Ground-state bootstrap of a soft mode with two components

On the whole of ℝ², with ħ = 1, H = ½(p_x² + p_y²) + V and
  V = 0.25(x² + y²) + (x² + y²)² + 0.5(x² + y²)³ − 0.5(x³ − 3xy²) − 0.5xy.
Bound the ground energy E₀ on both sides.

Bounds, including derived ones, are rounded outwards (lower ones down, upper ones up). Widths, growth factors and percentages come from the printed numbers, and keep two significant digits.

Expanded, V = 0.5x⁶ + 1.5x⁴y² + 1.5x²y⁴ + 0.5y⁶ + x⁴ + 2x²y² + y⁴ − 0.5x³ + 1.5xy² + 0.25x² − 0.5xy + 0.25y². The partial derivatives of V are
  V_x = 3x⁵ + 6x³y² + 3xy⁴ + 4x³ + 4xy² − 1.5x² + 1.5y² + 0.5x − 0.5y
  V_y = 3x⁴y + 6x²y³ + 3y⁵ + 4x²y + 4y³ + 3xy − 0.5x + 0.5y
Stationarity, ⟨[H, O]⟩ = 0, gives
  O = xp_x: ⟨p_x²⟩ = 3⟨x⁶⟩ + 6⟨x⁴y²⟩ + 3⟨x²y⁴⟩ + 4⟨x⁴⟩ + 4⟨x²y²⟩ − 1.5⟨x³⟩ + 1.5⟨xy²⟩ + 0.5⟨x²⟩ − 0.5⟨xy⟩
  O = yp_y: ⟨p_y²⟩ = 3⟨x⁴y²⟩ + 6⟨x²y⁴⟩ + 3⟨y⁶⟩ + 4⟨x²y²⟩ + 4⟨y⁴⟩ + 3⟨xy²⟩ − 0.5⟨xy⟩ + 0.5⟨y²⟩
  O = p_x: 3⟨x⁵⟩ + 6⟨x³y²⟩ + 3⟨xy⁴⟩ + 4⟨x³⟩ + 4⟨xy²⟩ − 1.5⟨x²⟩ + 1.5⟨y²⟩ + 0.5⟨x⟩ − 0.5⟨y⟩ = 0
  O = p_y: 3⟨x⁴y⟩ + 6⟨x²y³⟩ + 3⟨y⁵⟩ + 4⟨x²y⟩ + 4⟨y³⟩ + 3⟨xy⟩ − 0.5⟨x⟩ + 0.5⟨y⟩ = 0
So E₀ = ⟨ε⟩, with ε = 2x⁶ + 6x⁴y² + 6x²y⁴ + 2y⁶ + 3x⁴ + 6x²y² + 3y⁴ − 1.25x³ + 3.75xy² + 0.5x² − xy + 0.5y².

Every state has ⟨O†O⟩ ≥ 0, and the ground state also has ⟨O†[H, O]⟩ ≥ 0, as O cannot lower its energy. For O = ∂_x + W, with a polynomial W, these are ⟨P⟩ ≥ 0 and ⟨N⟩ ≥ 0, where
  P = xV_x + W² − W_x, N = ½V_xx − 2WV_x + 0.5|∇W|², and likewise in the other variables.

From below:
  O = ∂_x + 0.001 + 1.78x − 0.124y − 0.206x² − 0.026xy + 0.204y² + 0.749x³ + 0.017x²y + 0.749xy² + 0.044y³: P₁ = 3.561001x⁶ + 0.025466x⁵y + 7.122291x⁴y² + 0.091378x³y³ + 3.562497x²y⁴ + 0.065912xy⁵ + 0.001936y⁶ − 0.308588x⁵ − 0.045952x⁴y − 0.00388x³y² − 0.05014x²y³ + 0.303304xy⁴ + 0.017952y⁵ + 6.708876x⁴ − 0.11452x³y + 6.578852x²y² − 0.03972xy³ + 0.030704y⁴ − 2.231862x³ − 0.041438x²y + 2.234186xy² − 0.050504y³ + 1.420988x² − 0.975492xy − 0.733216y² + 0.41556x + 0.025752y − 1.779999
  O = ∂_y − 0.001 − 0.124x + 1.78y + 0.03x² + 0.415xy + 0.003y² + 0.043x³ + 0.745x²y + 0.02xy² + 0.748y³: P₂ = 0.001849x⁶ + 0.06407x⁵y + 3.556745x⁴y² + 0.094128x³y³ + 7.11492x²y⁴ + 0.02992xy⁵ + 3.559504y⁶ + 0.00258x⁵ + 0.08039x⁴y + 0.619808x³y² + 0.06595x²y³ + 0.62096xy⁴ + 0.004488y⁵ − 0.009764x⁴ − 0.00678x³y + 6.819645x²y² − 0.111814xy³ + 6.662889y⁴ − 0.007526x³ + 0.00239x²y + 4.476616xy² + 0.009184y³ − 0.729684x² − 0.98227xy + 1.424394y² − 0.414752x − 0.00956y − 1.779999
  ε − 0.499P₁ − 0.499P₂ = 0.22213785x⁶ − 0.044678464x⁵y + 0.671161036x⁴y² − 0.092567494x³y³ + 0.671968917x²y⁴ − 0.047820168xy⁵ + 0.22284144y⁶ + 0.152697992x⁵ − 0.017184562x⁴y − 0.307348072x³y² − 0.00788919x²y³ − 0.461207736xy⁴ − 0.01119756y⁵ − 0.342856888x⁴ + 0.0605287x³y − 0.685850003x²y² + 0.075615466xy³ − 0.340102907y⁴ − 0.132545388x³ + 0.019484952x²y + 0.401309802xy² + 0.02061868y³ + 0.155039304x² − 0.023076762xy + 0.155102178y² − 0.000403192x − 0.008079808y + 1.776439002
This is 1.773 plus a sum of squares, whose exact Gram matrix has size 10.
Hence E₀ ≥ 1.773.

From above:
  O = ∂_x + 3.6x − 0.1y + 0.1xy − 0.1x²y + 0.1y³: N₃ = 0.6x⁷y + 0.6x⁵y³ − 0.6x³y⁵ − 0.6xy⁷ − 0.6x⁶y − 1.2x⁴y³ − 0.6x²y⁵ − 21.6x⁶ + 1.4x⁵y − 43.2x⁴y² + 1.2x³y³ − 21.6x²y⁴ − 0.2xy⁵ − 1.1x⁴y − 0.2x²y³ − 0.3y⁵ − 21.295x⁴ + 1.2x³y − 19.91x²y² + 0.4xy³ + 1.645y⁴ + 10.79x³ − 0.4x²y − 10.69xy² + 0.3y³ + 2.415x² + 2.98xy + 1.875y² − 1.51x + 0.36y + 6.735
  O = ∂_y − 0.1x + 3.6y − 0.1x² + 0.1x³ − 0.1xy²: N₄ = −0.6x⁷y − 0.6x⁵y³ + 0.6x³y⁵ + 0.6xy⁷ + 0.6x⁶y + 1.2x⁴y³ + 0.6x²y⁵ − 0.2x⁵y − 21.6x⁴y² + 1.2x³y³ − 43.2x²y⁴ + 1.4xy⁵ − 21.6y⁶ + 0.2x⁴y + 1.4x²y³ + 1.645x⁴ + 1.3x³y − 19.91x²y² + 0.9xy³ − 21.295y⁴ − 0.16x³ + 0.7x²y − 21.58xy² + 1.89x² + 2.98xy + 2.41y² + 1.52x + 6.735
  −ε − 0.14N₃ − 0.14N₄ + 0.01V_y = 1.024x⁶ − 0.168x⁵y + 3.072x⁴y² − 0.336x³y³ + 3.072x²y⁴ − 0.168xy⁵ + 1.024y⁶ + 0.156x⁴y − 0.108x²y³ + 0.072y⁵ − 0.249x⁴ − 0.35x³y − 0.4252x²y² − 0.182xy³ − 0.249y⁴ − 0.2382x³ − 0.002x²y + 0.7678xy² − 0.002y³ − 1.1027x² + 0.1956xy − 1.0999y² − 0.0064x − 0.0454y − 1.8858
This is −2.6 plus a sum of squares, whose exact Gram matrix has size 9.
Hence E₀ ≤ 2.6.

Give weight 1 to x and y and weight 3 to each momentum. Both conditions, for all O up to a total weight, and stationarity, for products of two such O, form a semidefinite program in the moments. Its least and greatest ⟨H⟩ bound E₀, and its duals are checked exactly. The width between the bounds is relative to the zero-point energy, E₀ − min V ≈ 1.81.

constraints | free moments | lower | upper | width | seconds
⟨V⟩ with position moments only | 27 | −0.0034 | none | — | 0.01
weight 3, without ⟨O†[H, O]⟩ ≥ 0 | 24 | 1.777 | none | — | 0.02
weight 3 (12 operators) | 33 | 1.777 | 2.22 | 0.24 | 0.04
weight 4 (21 operators) | 60 | 1.798 | 1.8133 | 0.0085 | 0.2
weight 5 (33 operators) | 94 | 1.80939 | 1.80996 | 3.1×10⁻⁴ | 0.8
weight 6 (51 operators) | 126 | 1.8098091 | 1.8098183 | 5.1×10⁻⁶ | 3
weight 7 (75 operators) | 177 | 1.80981562 | 1.80981563 | 5.5×10⁻⁹ | 15

Trial states give E₀ ≤ 1.826 (Hartree product) and E₀ ≤ 1.80981563 (44 oscillator states a variable). The bootstrap's upper bound passes the first at weight 4.

With constraints left out at weight 5, each bound's distance from the opposite end of the best interval, [1.80981562, 1.80981563], grows by the factor in brackets:

restriction | lower | upper
momenta appear in no product | 1.8072 (×6.1) | 2.11 (×2100)
no O above weight 3 mixes variables | 1.8030 (×16) | 1.907 (×670)
⟨O†O⟩ only without momenta | 1.25 (×1300) | 1.871 (×420)
⟨O†O⟩ only to weight 4 | 1.8033 (×15) | 1.8117 (×13)
no O of weight 5 acts on y | 1.8030 (×16) | 1.8128 (×21)

The same constraints bound other means. The further columns are uncertified.

mean of | certified at weight 5 | a loose optimum at weight 3, without ⟨O†[H, O]⟩ ≥ 0 | Hartree product state
x | [−0.00049, 0.00007] | 0 within 10⁻⁴ | −0.0063
y | [−0.00333, −0.00274] | −0.0025 | −0.00053
x² | [0.20937, 0.20967] | 0.21 | 0.21
y² | [0.20939, 0.20969] | 0.21 | 0.21
xy | [0.00762, 0.00782] | 0.0079 | 0 within 10⁻⁴
x⁴ | [0.11959, 0.11994] | 0.13 | 0.12
p_x² | [1.23037, 1.23102] | 1.21 | 1.24

The variance of x is at least 0.209, so the dipole sum rule makes its polarizability at least 4 × 0.209² ≥ 0.174. A Gaussian with variances 0.2 and 0.2 gives E₀ ≤ 1.8620, above the best upper bound by 2.9% of the zero-point energy. The harmonic approximation min V + ½Σω, with min V ≈ −0.0033 and ω ≈ 0.67, 1.52, gives 1.0917, which is provably too low.